Adding strictly correlated electrons to 5 sites of a simple cubic lattice

A finite lattice model has any number of electrons, at most one per site. The sites are A (0,0,0), B (1,0,0), C (4,0,0), D (3,1,0), E (4,2,0). The Coulomb pair energy 36/r is rounded to w = 36, 25, 18, 16, 12, 11, 10, 9, 8 at squared distances r² = 1, 2, 4, 5, 9, 10, 13, 16, 20. For 0 ≤ x ≤ 0.9 the mean occupations are ρ = A x, B 0.6, C 0.6, D 0.9, E 0.1 + x. A plan is a mixture of configurations (lists of occupied sites) with these means, and V(x) is the least mean repulsion of any plan.

The pair energies are
   B  C  D  E
A 36  9 11  8
B    12 16 10
C       25 18
D          25

Lower bounds. For a potential u on the sites, let c be the least of repulsion minus summed u over the 32 configurations. Averaging over a plan gives V(x) ≥ c + Σ u_i ρ_i(x), a line of slope u_A + u_E. Each u below is optimal at the stated x, and a configuration that attains c is in brackets.
1. At x = 0, u = (20, 28, 37, 48, 35) has c = 45 − 105 = −60 (ACD) and Σuρ = 85.7 + 55x, so V ≥ 25.7 + 55x.
2. At x = 0.9, u = (55, 65, 55, 68, 53) has c = 93 − 228 = −135 (ABCE) and Σuρ = 138.5 + 108x, so V ≥ 3.5 + 108x.
3. Lines 1 and 2 cross at x ≈ 0.42, where u = (53, 61, 53, 64, 51) has c = 93 − 218 = −125 (ABCE) and Σuρ = 131.1 + 104x, so V ≥ 6.1 + 104x.
4. Lines 2 and 3 cross at x = 0.65, where u = (55, 63, 53, 66, 51) has c = 93 − 222 = −129 (ABCE) and Σuρ = 134.1 + 106x, so V ≥ 5.1 + 106x.

Upper bounds. At both ends, and wherever the highest line changes, a plan attains it:
x = 0: 0.4 BD + 0.4 CD + 0.1 BCD + 0.1 BCE costs 0.4·16 + 0.4·25 + 0.1·53 + 0.1·40 = 25.7.
Lines 1 and 3, x = 19.6/49 = 0.4: 0.4 ACD + 0.4 BDE + 0.1 BCD + 0.1 BCE costs 0.4·45 + 0.4·51 + 0.1·53 + 0.1·40 = 47.7.
Lines 3 and 4, x = 1/2 = 0.5: 0.4 BDE + 0.3 ACD + 0.1 ABCE + 0.1 ACDE + 0.1 BCD costs 0.4·51 + 0.3·45 + 0.1·93 + 0.1·96 + 0.1·53 = 58.1.
Lines 4 and 2, x = 1.6/2 = 0.8: 0.4 ACDE + 0.3 ABDE + 0.1 ABCE + 0.1 BCD + 0.1 BDE costs 0.4·96 + 0.3·106 + 0.1·93 + 0.1·53 + 0.1·51 = 89.9.
x = 0.9: 0.4 ABDE + 0.4 ACDE + 0.1 ABCE + 0.1 BCDE costs 0.4·106 + 0.4·96 + 0.1·93 + 0.1·106 = 100.7.
Mixing neighbouring plans attains it in between, so V is exact throughout. Its greatest sag below its end-to-end chord is 11.33, and relative to that the largest gap was 8.2% with 2 lines and 2.6% with 3.

At a kink two potentials are optimal, so their difference stops a combination of counts n from fluctuating:
x | slope | in every optimal plan
0.4 | 55 → 104 | 33n(AB) + 16n(CDE) = 65
0.5 | 104 → 106 | n(ABD) = 2
0.8 | 106 → 108 | n(BCDE) = 3
For any bias b between 55 and 104, V(x) − bx is least at x = 0.4. Of the slope's overall rise of 53, the kink where the total number is sharp carries 49 at x = 0.4 (three electrons).